Two-sided bounds on the three lowest P° levels of charges −1/3, −2/3, +1 with masses 10, 1, ∞

Particles 1, 2 and 3 have charges −1/3, −2/3, +1 and masses 10, 1, ∞, and move in continuous space. With ħ = 1,
H = p₁²/20 + p₂²/2 − 1/(3r₁) − 2/(3r₂) + 2/(9r₁₂),
where r₁ and r₂ are measured from particle 3.
The P° sector has L = 1 and odd parity. Its continuum starts at E∞ = −5/9, the 1s energy of the pair (1, 3). Enclose its lowest levels E₁ ≤ E₂ ≤ E₃, relative to the binding energies Bₖ = E∞ − Eₖ.

Bounds and the final ranges are rounded outwards (lower ends down, upper ends up). Gaps, shortfalls and percentages in the text come from the printed numbers, unless stated otherwise.

Dropping the repulsion. Removing the positive term 2/(9r₁₂) lowers every level and leaves the hydrogenic energies −5/(9n₁²) − 2/(9n₂²), of which those with both particles above 1s lie in the continuum. So E₁ ≥ −0.61112 (1s2p), E₂ ≥ −0.58025 (1s3p), E₃ ≥ −0.56945 (1s4p) and E₄ ≥ −0.56445 (1s5p). Particle 1's orbital is named first. The radial functions begin 1s ∝ exp(−(10/3)r₁), 2p ∝ r₂ exp(−(1/3)r₂), 3p ∝ r₂(1 − (1/9)r₂) exp(−(2/9)r₂), 4p ∝ r₂(1 − (1/6)r₂ + 0.00556r₂²) exp(−(1/6)r₂) and 5p ∝ r₂(1 − 0.2r₂ + 0.0107r₂² − 1.58e-4r₂³) exp(−(2/15)r₂).

Bazley's projection. Part of the repulsion can be put back: summed over the lowest j of these states, Cauchy–Schwarz gives 1/r₁₂ ≥ Σ |m⟩(D⁻¹)ₘₙ⟨n| with Dₘₙ = ⟨m|r₁₂|n⟩. For 1s2p, 1s3p, 1s4p and 1s5p,
D ≈ [7.52, −2.65, −1.11, −0.669; −2.65, 18.8, −5.64, −2.31; −1.11, −5.64, 34.5, −9.56; −0.669, −2.31, −9.56, 54.8],
(2/9)D⁻¹ ≈ [0.0318, 0.00525, 0.00215, 9.86e-4; 0.00525, 0.0135, 0.00268, 0.00110; 0.00215, 0.00268, 0.00734, 0.00142; 9.86e-4, 0.00110, 0.00142, 0.00436],
whose diagonal keeps 86%, 82%, 79% and 74% of their mean repulsions 0.0370, 0.0165, 0.00926 and 0.00593. Adding such a matrix, unrounded, to the j energies and diagonalizing gives the bounds below, for some of the j tried. States left out keep their energies, and are named in brackets where they set a bound.
j | up to | E₁ ≥ | E₂ ≥ | E₃ ≥ | E₄ ≥
1 | 1s2p | −0.58155 | −0.58025 (1s3p) | −0.56945 (1s4p) | −0.56445 (1s5p)
2 | 1s3p | −0.58141 | −0.56945 (1s4p) | −0.56636 | −0.56445 (1s5p)
3 | 1s4p | −0.58132 | −0.56699 | −0.56445 (1s5p) | −0.56173 (1s6p)
4 | 1s5p | −0.58128 | −0.56697 | −0.56194 | −0.56173 (1s6p)
5 | 1s6p | −0.58125 | −0.56696 | −0.56194 | −0.56010 (1s7p)
6 | 1s7p | −0.58124 | −0.56696 | −0.56193 | −0.55962
14 | 1s15p | −0.58120 | −0.56694 | −0.56193 | −0.55962

Temple and Lehmann. Take the bound on E₄ as ρ = −0.55962. No level lies between E₃ and ρ, so (H − E₃)(H + 0.55962) ≥ 0. Any ψ with ⟨H⟩ < −0.55962 and variance σ² then gives E₃ ≥ ⟨H⟩ − σ²/(−0.55962 − ⟨H⟩). Temple's bound uses the third Rayleigh–Ritz function, and Lehmann's the function that maximizes the right-hand side, among
ψ = [w₂P(Ω) + w₁P(Ω − 2)] exp(−3.333r₁ − 0.14r₂) + [w₂P(Ω − 1) + w₁P(Ω − 2)] exp(−3.333r₁ − 0.37r₂) + [w₂P(Ω − 2) + w₁P(Ω − 3)] exp(−3.333r₁ − r₂),
where wⱼ = xⱼ + iyⱼ, and each P(n) is any polynomial of degree n in r₁, r₂, r₁₂ (absent for n < 0). For φ = w₂ exp(−3.333r₁ − 0.14r₂), with θᵢ the angle at particle i,
Hφ/φ ≈ −0.56524 − 3.33e-5/r₁ − 0.387/r₂ + 2/(9r₁₂),
[H, r₁₂]φ/φ ≈ −2.1/r₁₂ + 0.3333 cos θ₁ + 0.14 cos θ₂ + w₁/(w₂r₁₂),
so a factor 1 + 0.202r₁₂ cancels φ's pole at r₁₂ = 0. The table gives the Ritz upper bound, that function's variance, the two lower bounds, and the gap from Lehmann to Ritz.
Ω | terms | Ritz | σ² | Temple | Lehmann | gap/B₃ | seconds
1 | 5 | −0.5393 | 0.00217 | – | – | – | 0.01
2 | 17 | −0.5613 | 3.43e-5 | −0.582 | −0.5638 | 0.40 | 0.02
3 | 43 | −0.561714 | 2.43e-6 | −0.5629 | −0.561766 | 0.0084 | 0.06
4 | 89 | −0.56172933 | 8.58e-8 | −0.561771 | −0.5617313 | 3.2e-4 | 0.2
5 | 161 | −0.56172965 | 2.07e-9 | −0.56173064 | −0.56172984 | 3.1e-5 | 0.7
6 | 265 | −0.561729657 | 1.46e-10 | −0.561729727 | −0.561729693 | 5.8e-6 | 3
Up to Ω = 1 the Ritz value exceeds −0.55962, so no lower bound is given. At Ω = 2, by the unrounded values, Lehmann gives up about 1.1e-4 in ⟨H⟩ to cut σ² from 3.43e-5 to 4.07e-6. Interval arithmetic certifies −0.561729693 ≤ E₃ ≤ −0.561729657, and the upper bound gives the scale B₃ ≈ 0.006174.

A certificate of 10 terms:
ψ = (r₂ − 0.14r₂² + 0.0034r₂³) w₂ exp(−3.333r₁ − 0.14r₂) + (19 + 2.1r₂ − 0.5r₁r₂ + 0.5r₁r₁₂) w₂ exp(−3.333r₁ − 0.37r₂) + (−2.6r₂ + 2.6r₁₂) w₂ exp(−3.333r₁ − r₂) + (−2.8) w₁ exp(−3.333r₁ − r₂)
has ⟨H⟩ ≈ −0.561661 and σ² ≈ 4.468e-7. Subtracting 4.468e-7/0.002041 gives E₃ ≥ −0.56188, which is 0.024 B₃ short of the upper bound. Refitting without each term in turn, with unrounded coefficients, multiplies the shortfall by 16, 28, 32, 18, 5.1, 1.5, 1.5, 1.7, 2.4, 1.4.

Where the slack in E₃ is. By quadrature, each range of the larger distance holds these shares of the Ritz function's probability and variance:
max(r₁, r₂) | probability at Ω = 4 | σ² at Ω = 2 | σ² at Ω = 4
below 0.1 | < 0.1% | < 0.1% | 0.1%
0.1 to 3 | 0.2% | 78.6% | 84.5%
3 to 50 | 39.4% | 19.6% | 13.7%
50 to 100 | 60.1% | 1.8% | 1.2%
above 100 | 0.3% | < 0.1% | 0.5%

Level 2. The lower bound on E₃, rounded down, now serves as ρ = −0.56173, with
ψ = [w₂P(Ω) + w₁P(Ω − 2)] exp(−3.333r₁ − 0.19r₂) + [w₂P(Ω − 1) + w₁P(Ω − 2)] exp(−3.333r₁ − 0.74r₂) + [w₂P(Ω − 2) + w₁P(Ω − 3)] exp(−3.333r₁ − 2.9r₂). Its first term has Hφ/φ ≈ −0.57349 − 3.33e-5/r₁ − 0.287/r₂ + 2/(9r₁₂).
Ω | terms | Ritz | σ² | Temple | Lehmann | gap/B₂ | seconds
1 | 5 | −0.56505 | 1.02e-4 | −0.596 | −0.578 | 1.2 | 0.01
2 | 17 | −0.56645 | 1.75e-5 | −0.5702 | −0.56673 | 0.026 | 0.03
3 | 43 | −0.5665295 | 1.37e-6 | −0.56682 | −0.5665392 | 8.8e-4 | 0.07
4 | 89 | −0.56653232 | 5.69e-8 | −0.566545 | −0.56653307 | 6.8e-5 | 0.3
5 | 161 | −0.5665323959 | 1.99e-9 | −0.56653282 | −0.566532479 | 7.6e-6 | 0.7
6 | 265 | −0.5665323971 | 1.60e-10 | −0.566532431 | −0.566532413 | 1.4e-6 | 2
At Ω = 2, by the unrounded values, Lehmann gives up about 5.6e-5 in ⟨H⟩ to cut σ² from 1.75e-5 to 1.52e-6. So −0.566532413 ≤ E₂ ≤ −0.5665323971, and the upper bound gives the scale B₂ ≈ 0.01098.

A certificate of 9 terms:
ψ = (1 − 0.051r₂ − 0.00013r₂³) w₂ exp(−3.333r₁ − 0.19r₂) + (−0.082 − 0.11r₂ + 0.087r₁₂ − 0.051r₁r₂ + 0.05r₁r₁₂) w₂ exp(−3.333r₁ − 0.74r₂) + (−0.22r₁) w₁ exp(−3.333r₁ − 0.74r₂)
has ⟨H⟩ ≈ −0.5665245 and σ² ≈ 3.70e-7. Subtracting 3.70e-7/0.0047945 gives E₂ ≥ −0.566602, which is 0.0063 B₂ short of the upper bound. Refitted without each term in turn, the shortfall grows by factors of 33, 9.2, 76, 1.7, 2.0, 2.2, 1.2, 1.2, 1.9.

What mattered for E₂. With the space at Ω = 4 restricted in one way at a time, the unrounded bounds lie this far from the unrounded Ritz value at Ω = 6, in units of B₂:
restriction | terms | Ritz above | Lehmann below
full space | 89 | 6.3e-6 | 6.1e-5
without exp(−3.333r₁ − 0.74r₂) | 59 | 6.9e-5 | 0.0072
without exp(−3.333r₁ − 2.9r₂) | 75 | 8.0e-6 | 7.6e-5
no r₁₂ in P | 46 | 1.1e-4 | 0.022
even powers of r₁₂ in P | 59 | 1.3e-5 | 0.0080
P linear in r₁₂ | 72 | 6.7e-6 | 4.6e-4
P quadratic in r₁₂ | 84 | 6.3e-6 | 7.0e-5
only the factor w₂ | 65 | 5.6e-5 | 0.0062
exact cusps for each factor and exponential | 49 | 4.5e-4 | 0.016

Level 1. The lower bound on E₂, rounded down, now serves as ρ = −0.5666, with
ψ = [w₂P(Ω) + w₁P(Ω − 2)] exp(−3.33r₁ − 0.38r₂) + [w₂P(Ω − 1) + w₁P(Ω − 2)] exp(−3.33r₁ − 0.75r₂) + [w₂P(Ω − 2) + w₁P(Ω − 3)] exp(−3.33r₁ − 1.5r₂). Its first term has Hφ/φ ≈ −0.626645 − 3.33e-4/r₁ + 7/(75r₂) + 2/(9r₁₂).
Ω | terms | Ritz | σ² | Temple | Lehmann | gap/B₁ | seconds
0 | 1 | −0.56781 | 0.00124 | −1.6 | −1.6 | 42 | 0.01
1 | 5 | −0.57912 | 2.17e-4 | −0.597 | −0.5829 | 0.15 | 0.01
2 | 17 | −0.58018 | 3.38e-5 | −0.5827 | −0.58037 | 0.0077 | 0.03
3 | 43 | −0.5802530 | 2.27e-6 | −0.58042 | −0.5802597 | 2.7e-4 | 0.1
4 | 89 | −0.58025581 | 9.78e-8 | −0.5802630 | −0.58025630 | 2.0e-5 | 0.3
5 | 161 | −0.580255895 | 3.95e-9 | −0.58025619 | −0.580255947 | 2.1e-6 | 0.9
6 | 265 | −0.5802558975 | 3.08e-10 | −0.580255921 | −0.580255908 | 4.3e-7 | 3
At Ω = 2, by the unrounded values, Lehmann gives up about 1.2e-4 in ⟨H⟩ to cut σ² from 3.38e-5 to 4.05e-6. So −0.580255908 ≤ E₁ ≤ −0.5802558975, and the upper bound gives the scale B₁ ≈ 0.02470.

A certificate of 8 terms:
ψ = (r₂ − 0.043r₂² − 0.059r₁r₂ + 0.055r₁r₁₂ + 0.0053r₂³) w₂ exp(−3.33r₁ − 0.38r₂) + (2.3 + 0.24r₁₂) w₂ exp(−3.33r₁ − 0.75r₂) + (−0.56r₁) w₁ exp(−3.33r₁ − 0.75r₂)
has ⟨H⟩ ≈ −0.5801709 and σ² ≈ 2.07e-6. Subtracting 2.07e-6/0.0135709 gives E₁ ≥ −0.580324, which is 0.0028 B₁ short of the upper bound. Refitted without each term in turn, the shortfall grows by factors of 110, 5.0, 1.8, 1.7, 15, 100, 4.0, 2.0.

Uncertified moments of three trial functions for E₁, where a cusp is the mean logarithmic slope of ψ at contact:
function | Ritz, Ω = 2 | Lehmann, Ω = 2 | Ritz, Ω = 6
⟨r₁⟩ | 0.4500 | 0.4500 | 0.4500
⟨r₂⟩ | 10.95 | 10.33 | 11.24
⟨r₁₂⟩ | 10.96 | 10.34 | 11.26
⟨1/r₁₂⟩ | 0.1127 | 0.1183 | 0.1111
cusp in r₁ (Kato's value: −10/3) | −3.333 | −3.333 | −3.333

Bazley's slack. At j = 14, with an eigenvector of about 0.938 1s2p − 0.337 1s3p − 0.064 1s4p − 0.030 1s5p + …, the bound E₁ ≥ −0.58120 falls short of the best upper bound by 0.038 B₁. By the unrounded bounds, adding the single state 2s2p recovers 0.010% of the shortfall, 2p2s 0.47%, 2p3s 0.0014%, 2p3d 0.32% and 3s2p 0.0013%. Adding 2s3p recovers under 0.001%. These gains needn't add, and these states together recover 0.83%.

What follows. Far out, particle 2 feels −4/(9r), so B = 0.0987654320…/ν² defines an effective quantum number ν. The last 3 columns show how far each lower bound falls short of the best upper one, divided by that level's scale.
k | Bₖ | ν | no repulsion | Bazley | Lehmann
1 | 0.0247003419 to 0.0247003525 | 1.99963 to 1.99964 | 1.2 | 0.038 | 4.3e-7
2 | 0.0109768415 to 0.0109768575 | 2.99960 to 2.99961 | 1.2 | 0.037 | 1.4e-6
3 | 0.006174101 to 0.006174138 | 3.99957 to 3.99960 | 1.3 | 0.032 | 5.8e-6